Ground-state bootstrap of a Kerr oscillator with one- and three-photon driving

A bosonic mode a has, with no cut-off on the number of quanta,
  H = 0.25a†³a³ − 0.5a†²a² − 4a†a − 2(a† + a) − 0.25(a†³ + a³).
Bound its lowest eigenvalue E₀ on both sides.

Bounds, including derived ones, are rounded outwards (lower ones down, upper ones up). Widths and growth factors come from the printed numbers, and keep two significant digits.

Means are taken in a ground state, averaged over complex conjugation, so they are real. The equation of motion is
  [a, H] = 0.75a†²a³ − a†a² − 0.75a†² − 4a − 2
For y(m, n) = ⟨a†ᵐaⁿ⟩, stationarity is the recursion
  0.75(m − n) y(m + 2, n + 2) + 0.25(m − n)(3m + 3n − 7) y(m + 1, n + 1) + 0.75n y(m + 2, n − 1) − 0.75m y(m − 1, n + 2) + 0.25(m − n)(m² + mn + n² − 5m − 5n − 12) y(m, n) + 0.75n(n − 1) y(m + 1, n − 2) + 2n y(m, n − 1) − 2m y(m − 1, n) − 0.75m(m − 1) y(m − 2, n + 1) + 0.25n(n − 2)(n − 1) y(m, n − 3) − 0.25m(m − 2)(m − 1) y(m − 3, n) = 0
Some of its first cases, as ⟨[O, H]⟩ = 0, are
  O = a: 0.75⟨a†²a³⟩ − ⟨a†a²⟩ − 0.75⟨a²⟩ − 4⟨a⟩ − 2 = 0
  O = a²: 1.5⟨a†²a⁴⟩ − 0.5⟨a†a³⟩ − 1.5⟨a†a²⟩ − 9⟨a²⟩ − 5.5⟨a⟩ = 0
  O = a†a²: 0.75⟨a†³a⁴⟩ + 0.5⟨a†²a³⟩ + 0.75⟨a⁴⟩ − 1.5⟨a†a³⟩ − 5⟨a†a²⟩ + 0.5⟨a²⟩ − 4⟨a†a⟩ = 0
  O = a³: 2.25⟨a†²a⁵⟩ + 1.5⟨a†a⁴⟩ − 2.25⟨a†²a²⟩ − 13.5⟨a³⟩ − 6⟨a²⟩ − 4.5⟨a†a⟩ − 1.5 = 0
No operator lowers the ground energy, so ⟨O†[H, O]⟩ ≥ 0:
  O = a: −0.75⟨a†³a³⟩ + ⟨a†²a²⟩ + 0.75⟨a³⟩ + 4⟨a†a⟩ + 2⟨a⟩ ≥ 0
  O = a†: 0.75⟨a†³a³⟩ + 1.25⟨a†²a²⟩ − 0.75⟨a³⟩ − 6⟨a†a⟩ − 2⟨a⟩ − 4 ≥ 0
  O = a†a: 2.25⟨a³⟩ + 2⟨a⟩ ≥ 0
  O = a²: −1.5⟨a†⁴a⁴⟩ + 0.5⟨a†³a³⟩ + 1.5⟨a†a⁴⟩ + 9⟨a†²a²⟩ + 1.5⟨a³⟩ + 4⟨a†a²⟩ ≥ 0
  O = a†²: 1.5⟨a†⁴a⁴⟩ + 11.5⟨a†³a³⟩ − 1.5⟨a†a⁴⟩ + 6⟨a†²a²⟩ − 4.5⟨a³⟩ − 4⟨a†a²⟩ − 39⟨a†a⟩ − 8⟨a⟩ − 18 ≥ 0

For a short certificate, H equals −23.95 + v†Gv, where the positive pivots of G's Gaussian elimination show that it is a sum of squares:
  v = (a†a², a², a†a, a, a†, 1), G = [0.25, 0.1705, −0.1705, −1.159, −0.144, 0.7688; 0.1705, 0.176, 0.144, −0.7971, −0.25, −0.5095; −0.1705, 0.144, 1.392, 0.8357, −0.6369, −5.673; −1.159, −0.7971, 0.8357, 5.4379, 0.6535, −3.851; −0.144, −0.25, −0.6369, 0.6535, 0.5161, 2.4879; 0.7688, −0.5095, −5.673, −3.851, 2.4879, 23.4339], pivots ≈ 0.25, 0.060, 0.14, 0.025, 0.0067, 0.062
So E₀ ≥ −23.95.

By themselves, squares O†O with O above degree 3 add nothing, since their leading terms can't cancel. They count in the rows that impose both ⟨O†O⟩ ≥ 0 and ⟨O†[H, O]⟩ ≥ 0. The table has the least and greatest ⟨H⟩ that the constraints allow, for all O up to a degree, from exactly checked semidefinite duals. The width between them is relative to 3.59, the best upper bound's gain over the best coherent state, whose energy is about −20.235.

constraints | free moments | lower | upper | width | seconds
squares only | 15 | −23.8303 | none | — | 0.02
both, degree 3 | 18 | −23.8274 | −11.37 | 3.5 | 0.07
both, degree 4 | 23 | −23.82234 | −21.28 | 0.71 | 0.1
both, degree 5 | 28 | −23.82186 | −23.82140 | 1.3×10⁻⁴ | 0.3
both, degree 6 | 33 | −23.82174246 | −23.82174244 | 5.6×10⁻⁹ | 0.7

A trial state with 70 oscillator states gives E₀ ≤ −23.82174245. With constraints left out at degree 5, each bound's distance from the opposite end of the best interval, [−23.82174246, −23.82174245], grows by the factor in brackets:

restriction | lower | upper
O above degree 3 only annihilates | −23.8231 (×12) | −18.69 (×15000)
O above degree 3 has at most one creation operator | −23.82257 (×7.0) | −21.09 (×8000)
⟨O†[H, O]⟩ ≥ 0 only to degree 4, stationarity kept | −23.82191 (×1.4) | −23.64 (×530)
⟨O†O⟩ only to degree 4 | −23.82198 (×2.0) | −23.68 (×410)

With ⟨H⟩ at most the trial state's energy, the constraints bound other means, beside uncertified values.

mean of | certified at degree 5 | an optimum with squares only
a†a | [4.42232, 4.42253] | 4.42
a†²a² | [16.3678, 16.3695] | 16.38
a† + a | [3.96705, 3.96747] | 3.96
a†² + a² | [6.58920, 6.58997] | 6.57

The best coherent state, rounded to a = 1.9, gives E₀ ≤ −20.224. On the Fock states |2⟩, |3⟩, |4⟩, |5⟩, |6⟩,
  H = [−9, −2√3, 0, −0.5√15, 0; −2√3, −13.5, −4, 0, −0.5√30; 0, −4, −16, −2√5, 0; −0.5√15, 0, −2√5, −15, −2√6; 0, −0.5√30, 0, −2√6, −9],
and the vector (0.3, 0.67, 1, 0.93, 0.46) gives E₀ ≤ −22.85. The ratio ⟨a†²a²⟩/⟨a†a⟩² is in [0.8368, 0.8371], so the number distribution is narrower than Poisson's. The variance of a + a† is in [0.6930, 0.6976], below the vacuum's 1.